Ground-state energy of soft matter in 3 dimensions with the soft-core repulsion 1/(1 + (r/0.95)⁶)

Identical classical particles lie in 3 dimensions at mean density 1, with the pair energy v(r) = 1/(1 + (r/0.95)⁶). They may coincide. Bound e₀, the infimum of the energy per particle e over all periodic configurations, with any cell and any number of particles in it.

Bounds are rounded outwards (lower ones down, upper ones up). Unless stated otherwise, gaps come from the printed bounds.

Poisson summation gives, for any smooth and rapidly falling radial h,
e = [ĥ(0) − h(0)]/2 + ½ Σ n (v − h)(r) + ½ Σ m ĥ(k),
where n is the mean number of partners at distance r, m ≥ 0 is the Bragg intensity at |k| > 0 (1 for each reciprocal vector of a lattice), and transforms use exp(−2πik·x). The first term is Cohn and Kumar's bound if h ≤ v and ĥ ≥ 0. Numerically v̂(0) = 5.641, and v̂ dips to −0.11 at k = 0.89, so h = v isn't allowed. The bcc crystal has its first Bragg shell at 1.122, and putting that at the dip would take (1.122/0.89)³ = 2.0 particles per site.

The best trial crystal from a wider scan, and four of its rivals, with each pair on a site costing v(0) = 1. Both v and e use the unrounded r, and e covers all shells, with the tail bounded.
crystal | per site | first three r (n) on other sites | v(r) | e, at most
fcc | 2 | 1.414 (24), 2 (12), 2.449 (48) | 0.0842, 0.0114, 0.00339 | 1.7343
body-centred tetragonal (c/a = 1.4) | 2 | 1.412 (16), 1.419 (8), 1.987 (4) | 0.0849, 0.0826, 0.0118 | 1.7343
ideal hcp | 2 | 1.414 (24), 2 (12), 2.309 (4) | 0.0842, 0.0114, 0.00482 | 1.7344
fcc | 3 | 1.619 (36), 2.289 (18), 2.804 (72) | 0.0392, 0.00508, 0.00151 | 1.857
ideal hcp | 3 | 1.619 (36), 2.289 (18), 2.644 (6) | 0.0392, 0.00508, 0.00215 | 1.857

A certificate of degree 3. With x = 0.3πr² and y = πk²/0.3, the transform takes x, x², x³ times e⁻ˣ to 1.5 − y, 3.75 − 5y + y², 13.125 − 26.25y + 10.5y² − y³ times 0.3^(−3/2) e⁻ʸ. So
h = (0.999 − 0.359x + 0.0615x² − 0.00166x³) e⁻ˣ has
ĥ = 0.3^(−3/2) (0.6693375 + 0.095075y + 0.04407y² + 0.00166y³) e⁻ʸ.
Interval arithmetic proves h ≤ v and ĥ ≥ 0. It's nearly tight at r = 0 (v = 1.000, h = 0.9990) and r = 1.61 (v = 0.04050, h = 0.04039). With ĥ(0) = 4.0735 it gives e₀ ≥ 1.53.

Higher degrees, verified in the same way, with the best of five widths. Gaps are relative to the correlation energy, 1.087, by which the upper bound undercuts the 2.821 of uncorrelated particles. The shells (uncertified) are the first with a weight over 0.001 in the relaxed optimum, the cheapest n, m ≥ 0 that obey Poisson's formula to that degree. No configuration need have them.
degree | x/πr² | r (n) | k (m) | lower bound | gap | seconds (for that width)
3 | 0.3 | 0 (1.33), 1.606 (42.5) | – | 1.543 | 18% | 0.04
7 | 0.3 | 0 (1.05), 1.455 (28), 2.457 (72.3) | 0.902 (13.8) | 1.6851 | 4.5% | 0.06
15 | 0.3 | 0 (1.07), 1.455 (27.7), 2.377 (49.3) | 0.896 (13.4), 1.466 (25) | 1.7038 | 2.8% | 0.09
27 | 0.3 | 0 (1.07), 1.455 (27.7), 2.383 (51.1) | 0.896 (13.4), 1.467 (24.6) | 1.7095 | 2.3% | 0.2
41 | 0.3 | 0 (1.07), 1.455 (27.7), 2.384 (51.4) | 0.896 (13.4), 1.468 (24.8) | 1.7114 | 2.1% | 0.3
So 1.7114 ≤ e₀ ≤ 1.7343.

The gap, from unrounded values, shell by shell in the best trial state:
shell | n or m | share of gap
r = 0 | 1 | under 0.1%
r = 1.414 | 24 | 14.0%
r = 2 | 12 | 26.3%
k = 0.866 | 8 | 11.1%
k = 1 | 6 | 35.9%
k = 1.414 | 12 | 1.1%
Farther shells supply 11.6%.

The last h also proves e₀ ≥ 2.2114ρ − 0.5 at every density ρ. If no two particles are closer than r₀, h ≤ v is only needed beyond it, and degree 41 gives e ≥ 1.7131 for r₀ = 0.05, e ≥ 1.7181 for r₀ = 0.1 and e ≥ 1.7390 for r₀ = 0.2. So no configuration that keeps all particles 0.2 apart can reach e₀.